Freezing one spin at a time: a lower bound for an acyclic C₁₄H₁₆ dication in the Hubbard model

The neutral parent is C₁₄H₁₆, with the SMILES [CH2]C(=C)C=C(C([CH2])=C)C(C=C)=CC=C. Its 14 carbons, numbered in that order, have one π orbital each, and the 13 bonds are 1–2–3, 4–5–6–7, 9–10–11, 12–13–14, 2–4, 5–9, 6–8 and 9–12. The Hamiltonian is H = −t Σ hᵢⱼ + U Σ nᵢ↑nᵢ↓, where hᵢⱼ = Σσ (c†ᵢσ cⱼσ + h.c.) hops along a bond. Here t = 1 and U = 1, so energies are in units of t.

We bound E₀, the lowest energy of this finite lattice model with 12 π electrons, from below using only 14×14 matrices.

Bounds are rounded outwards (lower ones down, upper ones up), unless marked “about”. Gaps and percentages come from the printed numbers.

The Hückel levels are ±2.262, ±1.760, ±1.588, ±1.260, ±0.750, ±0.335 and 0 (twice), so 12 free electrons close a shell below a gap of 0.335. Minimizing the one-body part and the interaction separately gives about −15.91. From above, the best determinant found, which breaks spin symmetry with |n↑ − n↓| up to 0.08, gives −13.180 and a matrix-product state of bond dimension 200 gives E₀ ≤ −13.344, a correlation energy of 0.164.

Every multiplet has a state with six electrons of each spin. Write H = H↑ + H↓, where H↑ has the up spins' one-body terms and half of the interaction. The down electrons don't move in H↑ (a Falicov–Kimball model), so its minimum is found by freezing them on six atoms, raising those by 0.5, and filling the lowest six levels. H↓ has the same minimum. There are 3,003 patterns, in 1,629 symmetry classes, and all were bounded in interval arithmetic in 0.2 s. These are the lowest eight and the highest two. A bond is cut if just one of its ends holds a frozen electron.

frozen on | equivalent patterns | bonds cut | moving electrons there | energy ≥
{1, 3, 7, 8, 12, 14} | 1 | 7 | 1.51 | −7.0808
{1, 3, 4, 7, 8, 11} | 1 | 7 | 1.52 | −7.0787
{1, 3, 7, 8, 9, 11} | 1 | 8 | 1.54 | −7.0744
{1, 3, 7, 8, 11, 13} | 1 | 7 | 1.55 | −7.0691
{1, 3, 7, 8, 10, 14} | 1 | 7 | 1.56 | −7.0677
{1, 3, 4, 7, 8, 9} | 1 | 9 | 1.57 | −7.0648
{1, 3, 7, 8, 11, 14} | 1 | 6 | 1.57 | −7.0634
{1, 3, 4, 7, 8, 10} | 1 | 8 | 1.58 | −7.0617
{4, 5, 10, 11, 13, 14} | 1 | 5 | 2.85 | −6.4919
{4, 5, 9, 10, 11, 12} | 1 | 3 | 2.85 | −6.4918

With {1, 3, 7, 8, 12, 14} frozen, the filled levels are −2.202, −1.624, −1.403, −1.128, −0.607 and −0.118, and the next is 0.500. Before rounding, the filled levels add up to the table's first energy, so E₀ ≥ 2×(−7.0808) = −14.1616. That closes 68% of the distance from −15.91 to the upper bound and leaves 499% of the correlation energy.

Nothing yet makes the frozen and the moving electrons share one density, as the two spins do at Sᶻ = 0 in any multiplet. Adding Σ wᵢ(nᵢ↑ − nᵢ↓) to H↑ and subtracting it from H↓ leaves H unchanged, and keeps the halves mirror images. A moving electron now pays wᵢ and a frozen one −wᵢ. The table gives mean densities per spin and atom for the pattern above, each rounded on its own, and tuned values of w, with w₁ = 0.

equivalent atoms | frozen | moving | trial state | w
1, 3 | 1 | 0.21 | 0.48 | 0
2 | 0 | 0.57 | 0.49 | 0.12
4 | 0 | 0.57 | 0.42 | 0.1
5 | 0 | 0.51 | 0.47 | 0.11
6 | 0 | 0.57 | 0.46 | 0.12
7, 8 | 1 | 0.20 | 0.27 | 0
9 | 0 | 0.59 | 0.44 | 0.1
10 | 0 | 0.49 | 0.48 | 0.11
11 | 0 | 0.58 | 0.45 | 0.09
12 | 1 | 0.36 | 0.42 | 0.08
13 | 0 | 0.60 | 0.47 | 0.11
14 | 1 | 0.32 | 0.41 | 0.09

lowest patterns now | bonds cut | filled levels' sum ≥ | Σw over the pattern | energy ≥
{1, 4, 9, 11, 12, 14} | 8 | −6.3411 | 0.46 | −6.8011
{1, 2, 5, 7, 10, 14} | 9 | −6.3696 | 0.43 | −6.7996
{1, 4, 6, 7, 10, 13} | 9 | −6.3585 | 0.44 | −6.7985
{1, 2, 5, 7, 10, 13} | 10 | −6.3470 | 0.45 | −6.7970
{1, 2, 5, 6, 7, 10} | 7 | −6.3357 | 0.46 | −6.7957
{1, 2, 6, 7, 10, 14} | 7 | −6.3551 | 0.44 | −6.7951

So E₀ ≥ 2×(−6.8011) = −13.6022, and the gap shrinks by 68%, to 157% of the correlation energy. For other U and electron numbers N the same steps give:

U | N | a lowest pattern at w = 0 | bonds cut | E₀ ≥ | with tuned w | E₀ ≤ (determinant)
−4 | 12 | {2, 5, 6, 10, 12, 14} | 12 | −32.362 | −32.146 | −29.725
0.5 | 12 | {1, 3, 7, 8, 12, 14} | 7 | −14.975 | −14.652 | −14.540
2 | 12 | {1, 3, 7, 8, 12, 14} | 7 | −12.841 | −12.060 | −10.810
4 | 12 | {1, 3, 4, 7, 8, 11} | 7 | −11.061 | −10.091 | −7.629
8 | 12 | {1, 3, 4, 7, 8, 11} | 7 | −9.291 | −8.328 | −5.238
16 | 12 | {1, 3, 7, 8, 11, 14} | 6 | −8.157 | −7.458 | −4.354
1 | 10 | {1, 3, 7, 8, 14} | 5 | −14.242 | −13.580 | −13.316
1 | 14 | {1, 3, 4, 6, 9, 11, 13} | 13 | −13.309 | −13.309 | −12.703